An acceptor in a cubic valence band

The Luttinger parameters are γ₁ = 1, γ₂ = 0.3 and γ₃ = 0.2. With spin-3/2 matrices J, in effective atomic units, H = 0.875p² − 0.3Σ_a p_a²J_a² − 0.2Σ_(a<b) p_ap_b(J_aJ_b + J_bJ_a) − 1/r. Enclose E, the lowest level with F_z = L_z + J_z ≡ 3/2 mod 4 and odd parity, in the 3D continuum.

Bounds, including intermediate ones, are rounded outwards (lower ones down, upper ones up), and each ε up to which W ≥ 0 is proved is rounded down; even an exact value may get a small safety margin. Gaps and percentages come from the printed numbers.

The bands' inverse masses are 0.4 and 1.6 along [001], and 0.6 and 1.4 along [111]. The kinetic energy is ½p·Gp for a 12×12 matrix G, whose symmetric choice has eigenvalues 0.02918 (×4), 1 (×2), 1.371 (×4) and 2.2 (×2). The momenta commute, so 0.4iε_abc J_c can be added to G_ab for free, which makes them 0.4 (×6), 0.8 (×4) and 3.2 (×2).

The kinetic energy is at least 0.1995p², and the sector's lowest Coulomb level has n = 2, so E ≥ −1/(2·0.399·2²) ≥ −0.3133. From above, the trial function r e^(−λr) with nℓ, m, spin = 2p, 0, 3/2 has ⟨H⟩ = 0.38λ² − 0.5λ, and λ = 0.66 gives E ≤ −0.1644.

To prove E ≥ ε, show that H − ε has no negative eigenvalue. For a share t of the kinetic energy, write H − ε = [t(p² + λ²)/2 − 1/r] + W. The bracket is diagonal in the Sturmians, which are Coulomb functions with the common exponent λ and ⟨1/r⟩ = 1. Its entries are tλn − 1, with n = radial nodes + ℓ + 1, so only the first few are negative. W is a sum of squares ‖Xψ‖². Projecting each Xψ on a few Sturmians can only lower it, and leaves a finite matrix (Bazley–Fox).

Now every square is projected on n ≤ N + 1 and ℓ ≤ max ℓ + 1. The upper bound is Rayleigh–Ritz's on n ≤ N, with its own λ, and both are checked in interval arithmetic.
N | max ℓ | functions | λ | t | lower | upper | gap/binding | seconds, given λ
2 | 1 | 3 | 1.1 | 0.398 | −0.244 | −0.204 | 0.17 | 0.09
3 | 2 | 6 | 1.1 | 0.39 | −0.2404 | −0.204 | 0.16 | 0.09
4 | 3 | 16 | 1.1 | 0.38 | −0.2330 | −0.2296 | 0.015 | 0.09
6 | 5 | 47 | 1.5 | 0.2 | −0.23142 | −0.23094 | 0.0021 | 0.1
8 | 6 | 89 | 1.5 | 0.2 | −0.231264 | −0.231112 | 6.6e-4 | 0.1
11 | 7 | 212 | 2 | 0.11 | −0.231203 | −0.2311824 | 8.9e-5 | 0.2
15 | 8 | 356 | 2 | 0.11 | −0.2311904 | −0.2311856 | 2.1e-5 | 0.5
19 | 9 | 690 | 2.5 | 0.073 | −0.23118831 | −0.23118783 | 2.1e-6 | 2
The binding energy obeys 0.23118783 ≤ −E ≤ 0.23118831, and relative gaps use its lower end. The earlier lower bound falls short of the best upper one by 36% (G's least eigenvalue).

At N = 11 and ε = −0.231203, W = ½p·(G − 0.11)p + 0.011203.

Keeping only the lowest angular momenta, at N = 11 and the same λ, with t searched afresh:
max ℓ | its weight in ψ at N = 19 (uncertified) | lower | upper
1 | 0.9546 | −0.251 | −0.204
3 | 0.0437 | −0.23190 | −0.23027
5 | 0.0016 | −0.231228 | −0.231136

At N = 11 and λ = 2, a small t leaves more Sturmians with tλn < 1, and a large t makes W ≥ 0 fail sooner:
t | 1/(tλ) | W ≥ 0 is proved up to ε = | lower
0.01 | 50.0 | −0.0200 | none found
0.03 | 16.7 | −0.0600 | none found
0.06 | 8.33 | −0.1200 | −0.231208
0.11 | 4.55 | −0.2200 | −0.231203
0.22 | 2.27 | −0.4400 | −0.441

The best Ritz function's moments (uncertified), with the first trial's in brackets, are ⟨1/r⟩ ≈ 0.462 (0.330), ⟨r⟩ ≈ 2.73 (3.79), ⟨p²⟩ ≈ 0.904 (0.436), ⟨J_z⟩ ≈ 1.05 (1.50) and ⟨J_z²⟩ ≈ 1.55 (2.25).

Other levels, bounded the same way:
sector | level | lower | upper | level − E ≥ | ≤
F_z ≡ 3/2 mod 4, even | 1 | −0.64423 | −0.64389 | −0.41305 | −0.41270
F_z ≡ 1/2 mod 4, even | 1 | −0.64423 | −0.64389 | −0.41305 | −0.41270
F_z ≡ 1/2 mod 4, odd | 1 | −0.23121 | −0.23118 | −0.00003 | 0.00001

Varying a factor on γ₂ and γ₃:
factor | binding at least | at most
0.3 | 0.14275 | 0.14276
0.6 | 0.16922 | 0.16923
0.9 | 0.21122 | 0.21124
1 | 0.23118 | 0.23119